Electrons at fillings 1/4, 4/11 and 3/5 of the n = 1 Landau level, near a stronger dielectric

Spin-polarized electrons on the infinite plane are confined to the n = 1 Landau level, with ν particles per flux quantum. Lengths are in magnetic lengths ℓ, and energies in e²/ℓ. A half-space with 9 times the host's permittivity begins at distance 0.8, which gives each unit charge an image −0.8. The pair potential is v(r) = 1/r − 0.8/√(r² + 2.56), with transform v̂(k) = 2π(1 − 0.8 exp(−1.6k))/k. The level's form factor is F = 1 − (1/2)x, with x = k². We bound ε, the least interaction energy per particle less the uniform mean field, in this projected model.

Bounds are rounded outwards: lower ones and their terms down, and upper ones (the trial states' energies) up. Gaps and percentages come from the printed numbers.

The guiding centres Rⱼ have a structure factor s = ⟨|Σⱼ exp(ik·Rⱼ)|²⟩/N ≥ 0, averaged over angles and without the mean density's peak. Write x = k² and [f] = ∫s f exp(−x/2) dx. A particle has on average aₘ = 2ν − 2(−1)ᵐ + [Lₘ] ≥ 0 partners of relative angular momentum m, with Laguerre's Lₘ(x). The statistics make aₘ = 0 for even m. Pairs of holes can't be negative in number either, so aₘ ≥ 8 − 4/ν for odd m. With U = (1 − (1/2)x)² v̂/(4π), ε = ε₀ + [U]/2, where ε₀ = −½∫U exp(−x/2) dx = −0.31466, rounded down. Since s ≥ 0, any W ≤ U has [W] ≤ [U]. A certificate is a W whose moment the constraints bound from below. Interval arithmetic proves each inequality for all x > 0.

Those are the pair constraints. For three-fermion operators O, ⟨O†O + OO†⟩ ≥ 0 gives matrix conditions on the same unknowns. T2 is for a pair with odd m and a hole with angular momentum j about it, up to some m + j. Its diagonal is aₘ/4 + [ψ] ≥ 1, where ψ = 2(i!/(i + l)!) xˡ Lᵢ⁽ˡ⁾(x)² exp(−x/2), i = min(m, j) and l = |m − j|. T1 is for three particles, up to some total angular momentum, and starts with 3a₁ + a₃ ≥ 16 − 16/(3ν).

ν = 1/4. Use T2 for m = 1 and j = 2, with ψ = x(2 − x)² exp(−x/2).
W = 0.0986L₀ + 0.00875L₁ + 0.0876L₂ + 0.0073L₃ + 0.0266ψ = 0.20225 − 0.20585x + 0.1095x²/2 − 0.0073x³/6 + 0.0266ψ ≤ U

x | 0.5 | 1 | 2 | 4 | 7 | 10.5 | 15
U | 0.2951 | 0.1048 | 0 | 0.2418 | 1.167 | 2.775 | 5.446
W | 0.1362 | 0.0661 | −0.0002 | 0.2346 | 1.167 | 2.774 | 5.364

So [W] = 0.3669 − 0.4045ν + 0.0021a₁ + 0.0073a₃ + 0.0266(a₁/4 + [ψ] − 1), and ε ≥ −0.31466 + 0.13288 = −0.18178.

ν = 4/11. Use T2 for m = 1 and j = 2, with ψ = x(2 − x)² exp(−x/2). The optimum with pair constraints alone violates it, with a₁/4 + [ψ] = 0.737.
W = 0.095L₀ + 0.007L₁ + 0.086L₂ + 0.007L₃ + 0.028ψ = 0.195 − 0.2x + 0.107x²/2 − 0.007x³/6 + 0.028ψ ≤ U

x | 0.5 | 1 | 2 | 4 | 6.1 | 11.8 | 15
U | 0.2951 | 0.1048 | 0 | 0.2418 | 0.8377 | 3.483 | 5.446
W | 0.1328 | 0.0643 | −0.0003 | 0.2370 | 0.8369 | 3.454 | 5.334

So [W] = 0.362 − 0.39ν + 0.007a₃ + 0.028(a₁/4 + [ψ] − 1), and ε ≥ −0.31466 + 0.11009 = −0.20457.

ν = 3/5. Use T2 for m = 1 and j = 2, with ψ = x(2 − x)² exp(−x/2). The optimum with pair constraints alone violates it, with a₁/4 + [ψ] = 0.803.
W = 0.099L₀ + 0.01025L₁ + 0.087L₂ + 0.007L₃ + 0.029ψ = 0.20325 − 0.20525x + 0.108x²/2 − 0.007x³/6 + 0.029ψ ≤ U

x | 0.5 | 1 | 1.9 | 4 | 6.4 | 12.2
U | 0.2951 | 0.1048 | 0.0008 | 0.2418 | 0.9432 | 3.712
W | 0.1394 | 0.0684 | 0.0004 | 0.2344 | 0.9421 | 3.701

So [W] ≥ 0.13771 + 0.006(a₃ − 4/3) + 0.029(a₁/4 + [ψ] − 1) + 0.001(3a₁ + a₃ − 64/9), and ε ≥ −0.31466 + 0.06885 = −0.24581.

Upper bounds come from Hartree–Fock states. Uniform occupation gives νε₀, and each density wave adds its direct energy less its exchange.

State | ν = 1/4 | ν = 4/11 | ν = 3/5
uniform occupation | −0.0786 | −0.1144 | −0.1887
stripes | −0.1447 (period 5) | −0.1753 (period 4.9) | −0.2276 (period 5)
triangular Wigner crystal | −0.1591 | −0.1772 | −0.2267 (of holes)
triangular crystal of 2-particle bubbles | −0.1380 | −0.1791 | −0.2302 (of holes)
triangular crystal of 3-particle bubbles | −0.1030 | −0.1614 | −0.2216 (of holes)

Optimized lower bounds follow, first from the pair constraints up to a given m, and last with one group of them left out.

Constraints | ν = 1/4 | ν = 4/11 | ν = 3/5 | Time
s ≥ 0 alone | −0.3147 | −0.3147 | −0.3147 | –
m ≤ 1 | −0.3147 | −0.3147 | −0.3147 | 0.04 s
m ≤ 3 | −0.1833 | −0.2080 | −0.2486 | 0.07 s
m ≤ 5 | −0.1781 | −0.2078 | −0.2485 | 0.1 s
m ≤ 7 | −0.1781 | −0.2075 | −0.2484 | 0.07 s
m ≤ 11 | −0.1777 | −0.2072 | −0.2481 | 0.09 s
m ≤ 15 | −0.1773 | −0.2070 | −0.2480 | 0.1 s
m ≤ 19 | −0.1773 | −0.2070 | −0.2480 | 0.2 s
pairs and T1 to 15 | −0.1773 | −0.2063 | −0.2462 | 0.2 s
pairs and T2 to 4 | −0.1773 | −0.2038 | −0.2454 | 0.2 s
pairs and T2 to 10 | −0.1760 | −0.1989 | −0.2421 | 0.6 s
pairs and T1 to 15 and T2 to 16 | −0.1732 | −0.1967 | −0.2405 | 1.4 s
m ≤ 19 without the statistics' zeros | −0.1777 | −0.2074 | −0.2483 | –
m ≤ 19 without aₘ ≥ 0 | −0.1960 | −0.2140 | −0.2480 | –
m ≤ 19 without hole pairs | – | – | −0.2512 | –

With gaps relative to the best trial state's gain over uniform occupation:
At ν = 1/4, −0.1732 ≤ ε ≤ −0.1591 (18%); T1 and T2 close 23% of the gap that pairs leave.
At ν = 4/11, −0.1967 ≤ ε ≤ −0.1791 (27%); T1 and T2 close 37% of the gap that pairs leave.
At ν = 3/5, −0.2405 ≤ ε ≤ −0.2302 (25%); T1 and T2 close 42% of the gap that pairs leave.

The first amplitudes at the relaxations' optima are uncertified, and 0 means under 0.0005.

m | 1 | 3 | 5 | 7
pseudopotential Vₘ | 0.165 | 0.113 | 0.0645 | 0.0483
ν = 1/4: aₘ with pair constraints | 0 | 0 | 0.60 | 5.27
with T1 and T2 | 0 | 0 | 2.26 | 1.23
in the best trial state | 0.06 | 0.54 | 1.42 | 1.78
ν = 4/11: aₘ with pair constraints | 0.36 | 0 | 5.09 | 1.54
with T1 and T2 | 0.84 | 0.02 | 2.96 | 1.61
in the best trial state | 1.08 | 0.58 | 1.37 | 1.85
ν = 3/5: aₘ with pair constraints | 1.76 | 1.33 | 4.78 | 2.43
with T1 and T2 | 2.01 | 1.50 | 3.33 | 2.50
in the best trial state | 2.09 | 1.91 | 2.45 | 2.71